The ⁶M terms of h⁷ with Coulomb repulsion on a sphere: a test of Hund's first rule by pair counting

Seven electrons occupy the 22 states of one l = 5 shell, without spin–orbit coupling. With n_λ the number of pairs of orbital angular momentum λ,
H = 100 n₀ + 24 n₁ + 26 n₂ + n₃ + 4 n₄ − 11 n₅ − 5 n₆ − 16 n₇ − 5 n₈ − 14 n₉ + 21 n₁₀,
scaled and rounded from Coulomb repulsion on a sphere's surface, less its monopole part. Bound E, the lowest of the 23 ⁶M terms, and compare it with the term that Hund's rules pick.

Bounds are rounded outwards (lower ones down, upper ones up), the certificate's collected terms down, and the distance to Hund's term up. Gaps and percentages come from the printed numbers.

Hund's term ⁸T occurs once and contains the determinant with m = 5, 4, 3, 2, 1, 0, −1 up. That has n₁ = 9/11, n₃ = 21/11, n₅ = 46/13, n₇ ≈ 5.79 and n₉ ≈ 8.95, so, from the unrounded numbers, E(⁸T) ≈ −235.23.

Minimizing ⟨H⟩ over mean n_λ ≥ 0, under conditions that every state obeys, bounds E from below. Of the 21 pairs, spin 5/2 makes Y = n₁ + n₃ + n₅ + n₇ + n₉ = S(S + 1)/2 + 3·7·5/8 = 35/2 triplets. L = 9 fixes X = 2 n₁ + 6 n₂ + 12 n₃ + 20 n₄ + 30 n₅ + 42 n₆ + 56 n₇ + 72 n₈ + 90 n₉ + 110 n₁₀ at 90 + 7·5·30 = 1140. So E ≥ −297.5, at n₆ = 46/15, n₇ = 35/2 and n₈ = 13/30. The squares of the charge and spin multipoles of rank k ≤ 10 can't be negative: G_k = 7 + 2 Σ R_k n_λ ≥ 0 and G′_k = 21 + 2 (Σ_(λ odd) − 3 Σ_(λ even)) R_k n_λ ≥ 0, with the 6j symbol R_k = 11(−1)^λ{5 5 λ; 5 5 k}. With v particles unpaired (the seniority), the quasi-spin Casimir gives n₀ = (7 − v)(17 − v)/44. The levels divide into 3 with v = 5 and 20 with v = 7, so n₀ ≤ 6/11.

Each step imposes the violated condition that raises the bound most. Bounds come from the unrounded minima.
1. G₂ = 7 + (390 n₀ + 351 n₁ + 277 n₂ + 176 n₃ + 60 n₄ − 55 n₅ − 149 n₆ − 198 n₇ − 174 n₈ − 45 n₉ + 225 n₁₀)/195 is −13.5 there. Imposing G₂ ≥ 0 gives E ≥ −231.9, at n₄ ≈ 0.193, n₅ ≈ 9.63, n₆ ≈ 3.31 and n₉ ≈ 7.87. In its place, G₇ (which was −3.3) would give −282.5 and G₆ (which was −6.2) would give −283.9.
2. G₄ = 7 + (234 n₀ + 156 n₁ + 36 n₂ − 69 n₃ − 107 n₄ − 60 n₅ + 36 n₆ + 96 n₇ + 36 n₈ − 108 n₉ + 36 n₁₀)/117 is −4.36 there. Imposing G₄ ≥ 0 gives E ≥ −221.7, at n₃ ≈ 2.05, n₅ ≈ 5.34, n₆ = 7/2, n₇ ≈ 2.98 and n₉ ≈ 7.12. In its place, G₅ (which was −4.0) would give −226.9.
Now all 20 hold. For a certificate, subtract the conditions with rounded multipliers, collect terms, and give all 21 pairs the lowest coefficient:
H ≥ H − 9.65 G₂ − 2.37 G₄ + 9.21 (Y − 35/2) + 0.042 (X − 1140)
≥ −293.195 + 75.960 n₀ + 12.764 n₁ + 11.814 n₂ + 3.401 n₃ + 4.038 n₄ + 3.407 n₅ + 3.408 n₆ + 3.415 n₇ + 5.905 n₈ + 3.404 n₉ + 13.756 n₁₀
≥ −293.195 + 21·3.401 ≥ −221.8. The unrounded certificate, which isn't printed, proves the stronger −221.7.

The best ⁶M vector in 123 determinants, with n_λ ≈ 0.02, 0.79, 0.23, 1.91, 0.72, 3.38, 1.33, 5.08, 1.16, 6.33, 0.04, gives E ≤ −187.3. Its excess of 34.5 over −221.8 comes from the certificate's terms (multiplier times value in the unrounded state), led by 9.65·1.15 for G₂ (32%), 2.37·3.74 for G₄ (26%), 9.363·0.794 for n₁ (22%), 2.504·1.16 for n₈ (8%) and 8.413·0.229 for n₂ (6%). The linear program (4 ms) leaves a gap of 72% of 48.0, that vector's distance to ⁸T. For O cubic in the fermion operators, O†O + OO† ≥ 0 has no three-body part. These T1 and T2 conditions (0.2 s) raise the bound to −204.0 (gap 35%).
So 31.2 ≤ E − E(⁸T) ≤ 48.0, with the lower bound from the run with T1 and T2, whose own certificate isn't printed. The ⁶M terms obey Hund's first rule, as is proved from step 1 on.

Lower and upper bounds on the lowest term of each of these types, measured from ⁸T:
term | how many | linear program | + T1, T2 | at most
⁶H | 25 | 16.1 | 35.3 | 56.3
⁶I | 26 | 15.5 | 34.4 | 53.0
⁶K | 26 | 14.9 | 33.5 | 52.6
⁶L | 25 | 14.3 | 32.4 | 51.6
⁶M | 23 | 13.5 | 31.2 | 48.0
⁶N | 21 | 12.7 | 29.9 | 47.7
⁶O | 18 | 11.7 | 28.5 | 49.7
⁶Q | 15 | 10.7 | 26.9 | 44.6
⁶R | 12 | 9.6 | 25.5 | 45.5